Covering a molecule with small reduced density matrices: 8 electrons in 8 orbitals of the triplet [CH][GeH3] with its C–Ge bond stretched to 4.85 Å

The triplet CH₄Ge (SMILES [CH][GeH3]), with its C–Ge bond stretched from 1.85 to 4.85 Å. Its heavy atoms lie in the xy plane. Bond lengths in Å: C–H3 1.07; Ge–H5 1.49. We keep 8 electrons in 8 atom-centred combinations of ROHF/def2-SVP orbitals of the triplet, and freeze the other 34. They are 1 = sp(C→H3), 2 = s(H3), 3 = sp(C), 4 = sp(Ge→H5), 5 = s(H5), 6 = pz(C), 7 = sp(Ge), 8 = p(C).

H = Σ h_pq E_pq + ½ Σ (pq|rs)(E_pq E_rs − δ_qr E_ps), where E_pq = a_p†a_q + b_p†b_q, and a and b annihilate up and down electrons. Our bounds are for this finite model, defined by these rounded integrals, with h_pq = h_qp, (pq|rs) = (qp|rs) = (rs|pq) and all others zero. Repulsion integrals under 2 were replaced by their mean field. All energies are in millihartree.
h11 = −2950, h22 = −2223, h33 = −2806, h44 = −1528, h55 = −1638, h66 = −2650, h77 = −1504, h88 = −2703, h12 = −428, h13 = −137, h18 = 2, h23 = −110, h27 = −5, h34 = 1, h35 = −1, h37 = −5, h38 = 15, h45 = −323, h47 = −105, h48 = −2, h57 = 26, h58 = 2, h78 = 1
(11|11) = 819, (11|22) = 510, (11|33) = 524, (11|44) = 102, (11|55) = 92, (11|66) = 593, (11|77) = 120, (11|88) = 610, (22|22) = 802, (22|33) = 319, (22|44) = 88, (22|55) = 80, (22|66) = 380, (22|77) = 101, (22|88) = 380, (33|33) = 623, (33|44) = 115, (33|55) = 103, (33|66) = 528, (33|77) = 136, (33|88) = 549, (44|44) = 451, (44|55) = 385, (44|66) = 105, (44|77) = 336, (44|88) = 106, (55|55) = 776, (55|66) = 95, (55|77) = 252, (55|88) = 95, (66|66) = 570, (66|77) = 123, (66|88) = 529, (77|77) = 398, (77|88) = 125, (88|88) = 610
(12|12) = 17, (13|13) = 33, (16|16) = 65, (18|18) = 65, (23|23) = 15, (26|26) = 6, (28|28) = 4, (36|36) = 86, (38|38) = 92, (45|45) = 14, (47|47) = 32, (57|57) = 5, (68|68) = 30
(11|12) = 15, (11|13) = 43, (11|17) = 4, (11|23) = −2, (11|47) = 4, (11|57) = 2, (11|78) = 3, (22|12) = 34, (22|13) = 33, (22|17) = 2, (22|23) = −60, (22|47) = 2, (22|57) = 2, (33|12) = −24, (33|13) = −36, (33|23) = 41, (33|47) = 6, (33|57) = 3, (44|12) = −2, (44|13) = −5, (44|23) = 4, (44|37) = −2, (44|38) = −5, (44|45) = 24, (44|47) = 16, (44|57) = −7, (55|13) = −4, (55|23) = 4, (55|38) = −3, (55|45) = 20, (55|47) = 3, (55|57) = −26, (66|12) = −5, (66|13) = 21, (66|17) = 2, (66|23) = 13, (66|47) = 4, (66|57) = 2, (66|78) = 2, (77|12) = −2, (77|13) = −7, (77|18) = −2, (77|23) = 6, (77|37) = −2, (77|38) = −8, (77|45) = −4, (77|47) = 20, (77|57) = 8, (88|12) = −7, (88|13) = 20, (88|17) = 2, (88|23) = 15, (88|47) = 4, (88|57) = 3, (88|78) = 2
(12|13) = 8, (12|23) = −7, (13|23) = −15, (16|26) = 5, (16|36) = 42, (18|28) = 3, (18|38) = 43, (26|36) = 6, (28|38) = 5, (45|57) = −4, (47|57) = −2

We want to raise a lower bound on the energy E of the lowest triplet by treating small clusters of orbitals exactly. Which clusters should they be, and how much does it matter that they agree where they overlap? The variational 2-RDM (two-electron reduced density matrix) lower bound, or bootstrap, is a semidefinite program. Its unknowns are the one- and two-body moments (expectation values), and it minimizes ⟨H⟩ under conditions that the true state meets. The moments that it finds, the minimizer, need not be those of any state. They can be taken real, and averaged over spin rotations and the changes of orbitals' signs that leave H unchanged. For an open shell, averaging over rotations makes the program smaller but the bound weaker. We start with the sum rules ⟨N⟩ = 8, ⟨E_pq N⟩ = 8⟨E_pq⟩ and ⟨S²⟩ = 2, and with ⟨O†O⟩ ≥ 0 for every O that removes two electrons (the P condition), adds two (Q) or moves one (G). At each step we try several further conditions, and keep the cheapest that gains at least three quarters as much as the best.

For orbital 1, say, n1 = E11, m1 = 2 − n1, q1 = n1 − 1, S1 is its spin, and z1, s1 and d1 project on zero, single and double occupation. A configuration lists the number of electrons in each orbital. The upper bound comes from a trial state, here the lowest triplet eigenvector, at −12128.974. Its main configurations, with their weights rounded down, are 11211110 32.3%, 20211110 14.3%, 11202110 13.6%, 11220110 9.0%, 02211110 8.9%, 20202110 6.0%. Numbers are computed in floating point unless they are called proved. Proved bounds are rounded outwards. Unproved energies and gains can be off by 1 in their last digit, as we round them so that they add up. Working uses the printed numbers, an expectation value given without working uses the unrounded moments, and a 0 may be a small number rounded.

Step 1. P, Q and G give −12147.640, which leaves a gap of 18.666. We show a few of the moments, rounded, in units of 10⁻³. We mostly pick ones that differ a lot from the trial state's, or that a test below depends on.
moment | meaning | trial state | minimizer
n8 | electrons in p(C) | 61 | 555
z3 | sp(C) empty | 29 | 46
m3n8 | holes in sp(C) times electrons in p(C) | 115 | 381
q2n8 | excess electrons in s(H3) times electrons in p(C) | −8 | −42
S3·S6 | spin correlation of sp(C) and pz(C) | 0 | 71
S7·S8 | spin correlation of sp(Ge) and p(C) | −1 | −233
E13 | an electron from sp(C) to sp(C→H3) | 11 | 67
Against the trial state, the minimizer changes the terms of H that move no electrons by −10.98. Among the others, it saves most on moving an electron from sp(C) to sp(C→H3) (−21.35), then a pair from sp(C) to pz(C) (−9.02), then an electron from sp(C) to s(H3) (−7.12).

Erdahl's T1 condition is ⟨O†O + OO†⟩ ≥ 0 for any sum O of products of three annihilators. The three-body terms cancel. T2 is like T1, but for products of a creator followed by two annihilators. The negative eigenvalues of the whole T1 matrix, over spin orbitals, add up to −730 in those units, with most weight on products of the orbitals 367 (15%), 678 (11%), 368 (8%) and 388 (6%). Those of T2 add up to −2406, led by 8†67 (4%), 7†36 (4%), 7†67 (4%) and 6†78 (3%).

To find the numbered tests, we scan thousands of simple inequalities at the minimizer, and pick a few that it breaks, favouring short ones with a large estimated gain.

(1) An odd number of electrons in sp(C→H3), s(H3) and sp(C) leaves a net spin. With Y = q1 + q2 − m3 + 2 n8 − 1 and T = S1 + S2 − S3, Y + 2Tz is odd, so its square is at least 1, and averaging over rotations gives 3Y² + 4T² ≥ 3.
⟨Y²⟩ = ⟨3 − 2 q1 − 2 q2 + 3 m3 − s1 − s2 + 2 z3 + 8 d8 + 2 q1q2 − 2 q1m3 + 4 q1n8 − 2 q2m3 + 4 q2n8 − 4 m3n8⟩ = 3000 − 2(72) − 2(−97) + 3(323) − 596 − 610 + 2(46) + 8(18) + 2(−384) − 2(26) + 4(21) − 2(−21) + 4(−42) − 4(381) = 663
⟨T²⟩ = ⟨¾ s1 + ¾ s2 + ¾ s3 + 2 S1·S2 − 2 S1·S3 − 2 S2·S3⟩ = ¾(596) + ¾(610) + ¾(232) + 2(−443) − 2(9) − 2(−3) = 180.5
⟨3Y² + 4T² − 3⟩ = 3(663) + 4(180.5) − 3000 = −289, which is impossible. The trial state gives 38.

(2) The spin of pz(C) can couple to sp(C) only while that holds one electron, and S3·S6 is −¾ in a singlet and ¼ in a triplet. So S3·S6 ≤ ¼ s3.
⟨¼ s3 − S3·S6⟩ = ¼(232) − 71 = −13, which is impossible. The trial state gives 1.3.

We can ask that a few orbitals have a positive reduced density matrix, with only the electron numbers and spins that the other orbitals can complete. Its higher moments are new unknowns, shared with any other condition on those orbitals.
A condition's cost is its number of Lagrange multipliers: one for an equation or inequality, and r(r + 1)/2 for each spin block with r rows, which makes 6304 for P, Q and G. Its least eigenvalue is that of its matrix at the current minimizer, in the moments' units, with a row for each distinct product of operators. Its gain is the rise in the bound when we add it and solve again. A density matrix has a row for each allowed state. Higher moments are chosen to make the least eigenvalue as large as possible, even where kept conditions share them.
We rank the small sets of orbitals by an estimate of their gain, and try the leading ones and a few others. Once we have kept two sets of four orbitals, we rank only sets of three, and try a set of four only if a test points to it or it was a runner-up in the last step.
condition | cost | least eigenvalue | gain
density matrix of {3,6} | 15 | −6.7 | 1.275
density matrix of {1,2,3} | 105 | −1.9 | 8.301
density matrix of {1,2,6} | 105 | −1.1 | 1.606
density matrix of {1,2,8} | 105 | −0.95 | 1.444
density matrix of {1,4,5} | 105 | −0.01 | 0.011
density matrix of {1,2,3,6} | 943 | −0.80 | 13.860
density matrix of {1,2,3,8} | 943 | −0.58 | 10.816
We keep the density matrix of {1,2,3,6}, and the gap falls to 4.806.

T2′ extends T2 by letting each of its two squares add its own single annihilators, on any of the same orbitals, to O. Braces limit O to some orbitals. Doublet or quartet limits O to that spin. An independent density matrix keeps its higher moments to itself, which matters only if it has two or more orbitals in common with another. Three-positivity is ⟨O†O⟩ ≥ 0 for every O with terms of degree one and three, with the three-body moments as new unknowns.
How much of that density matrix was needed? Each of these follows from it, and is tried in its place.
condition | cost | least eigenvalue | gain | part of its gain
T1 on {1,2,3,6} | 220 | −13 | 3.657 | 26%
quartet T2 on {1,2,3,6} | 300 | −12 | 4.024 | 29%
density matrices of {1,2,3}, {1,2,6}, {1,3,6} and {2,3,6} | 420 | −3.0 | 11.541 | 83%
independent density matrices of {1,2,3}, {1,2,6}, {1,3,6} and {2,3,6} | 420 | – | 11.471 | 83%
T2′ on {1,2,3,6} | 2928 | −29 | 10.783 | 78%
T1 on {1,2,3,6} plus T2′ on {1,2,3,6} | 3148 | – | 11.136 | 80%
three-positivity on {1,2,3,6} | 5732 | −24 | 13.500 | 97%

Step 2. The unit is now 10⁻⁴.
moment | meaning | trial state | minimizer
q6 | excess electrons in pz(C) | 0 | −5307
s6 | pz(C) singly occupied | 10000 | 4138
z3 | sp(C) empty | 286 | 457
S3·S8 | spin correlation of sp(C) and p(C) | 5 | 172
E63² | a pair from sp(C) to pz(C) | 0 | −2424

(3) W = S3·S7 − 3 S3·S8 vanishes unless sp(C) has an unpaired electron. If only orbital 7 has one too, W ≥ −¾, and if only 8 has, W ≥ −¾. If both have, W is −½ in the quartet and ½ ± ½√13 in the doublets. So, rounding down, W ≥ −(11/8) s3.
⟨(11/8) s3 + S3·S7 − 3 S3·S8⟩ = (11/8)(144) + (−326) − 3(172) = −644, which is impossible. The trial state gives 38.

(4) The spin of p(C) can couple to sp(C) only while that holds one electron. So S3·S8 ≤ ¼ s3.
⟨¼ s3 − S3·S8⟩ = ¼(144) − 172 = −136, which is impossible. The trial state gives 6.6.

condition | cost | least eigenvalue | gain if independent | gain
density matrix of {3,8} | 15 | −68 | – | 1.391
density matrix of {1,3,8} | 105 | −20 | 1.831 | 1.858
density matrix of {2,3,8} | 105 | −20 | 1.616 | 1.630
density matrix of {3,4,8} | 105 | −17 | – | 1.392
density matrix of {3,5,6} | 105 | 0.72 | 0.000 | 0.000
density matrix of {3,7,8} | 105 | −18 | – | 1.544
density matrix of {1,2,3,8} | 943 | −5.2 | 2.564 | 2.594
density matrix of {2,3,4,8} | 943 | −5.1 | 1.617 | 1.631
We keep the density matrix of {1,2,3,8}, and the gap falls to 2.212.

Step 3.
moment | meaning | trial state | minimizer
q6 | excess electrons in pz(C) | 0 | −592
s6 | pz(C) singly occupied | 10000 | 9365
S4·S5 | spin correlation of sp(Ge→H5) and s(H5) | −4326 | −4340
S4·S7 | spin correlation of sp(Ge→H5) and sp(Ge) | 83 | 157
E63² | a pair from sp(C) to pz(C) | 0 | −218

The negative eigenvalues of T1 add up to −2169, led by 368 (14%), 458 (8%), 367 (7%) and 377 (5%). Those of T2 add up to −6497, led by 3†37 (5%), 8†77 (3%), 7†45 (2%) and 7†12 (2%).

(5) An odd number of electrons in sp(Ge→H5), s(H5) and sp(Ge) leaves a net spin. With Y = q4 + q5 + q7 and T = S4 + S5 − S7, Y + 2Tz is odd, so 3Y² + 4T² ≥ 3.
⟨Y²⟩ = ⟨3 − s4 − s5 − s7 + 2 q4q5 + 2 q4q7 + 2 q5q7⟩ = 30000 − 5840 − 5895 − 9788 + 2(−4044) + 2(−119) + 2(−57) = 37
⟨T²⟩ = ⟨¾ s4 + ¾ s5 + ¾ s7 + 2 S4·S5 − 2 S4·S7 − 2 S5·S7⟩ = ¾(5840) + ¾(5895) + ¾(9788) + 2(−4340) − 2(157) − 2(−145) ≈ 7438
⟨3Y² + 4T² − 3⟩ = 3(37) + 4(7438) − 30000 = −137, which is impossible. The trial state gives 27.5.

condition | cost | least eigenvalue | gain if independent | gain
density matrix of {3,7,8} | 105 | −4.2 | 0.029 | 0.031
density matrix of {4,5,7} | 105 | −3.7 | – | 0.301
density matrix of {5,7,8} | 105 | −2.9 | – | 0.013
The last addition has cut the gain of the density matrix of {3,7,8} from 1.544 to 0.031. We keep the density matrix of {4,5,7}, and the gap falls to 1.911.

In one more step we solve with 3 conditions, but the one that we would keep narrows the gap by only 2%. We stop without it.

These three additions cost 1991. Leaving out each addition in turn would lose 5.652, 2.575 and 0.301. For comparison, P, Q and G would leave 8.112 with all of T1 at a cost of 15792, or 2.257 with all of T2′ at a cost of 164856.

For the member of the multiplet with Sz = S, which S₊ annihilates, instead of the average over rotations, P, Q and G alone would cost 18200 and leave an energy gap of 8.581.

For the conditions that we kept, the Lagrange multipliers write H as a constant plus terms with nonnegative expectation values (a sum-of-squares certificate, too long to print). Rounding them and the trial state, checking in exact arithmetic and rounding the result outwards proves −12130.886 ≤ E ≤ −12128.973.
Evaluating the certificate in the trial state shows where the remaining gap is, rounded so as to add up: 0.965 in P, 0.165 in Q, 0.505 in G, 0.072 in the density matrix of {1,2,3,6}, 0.200 in the density matrix of {1,2,3,8} and 0.004 in the density matrix of {4,5,7}.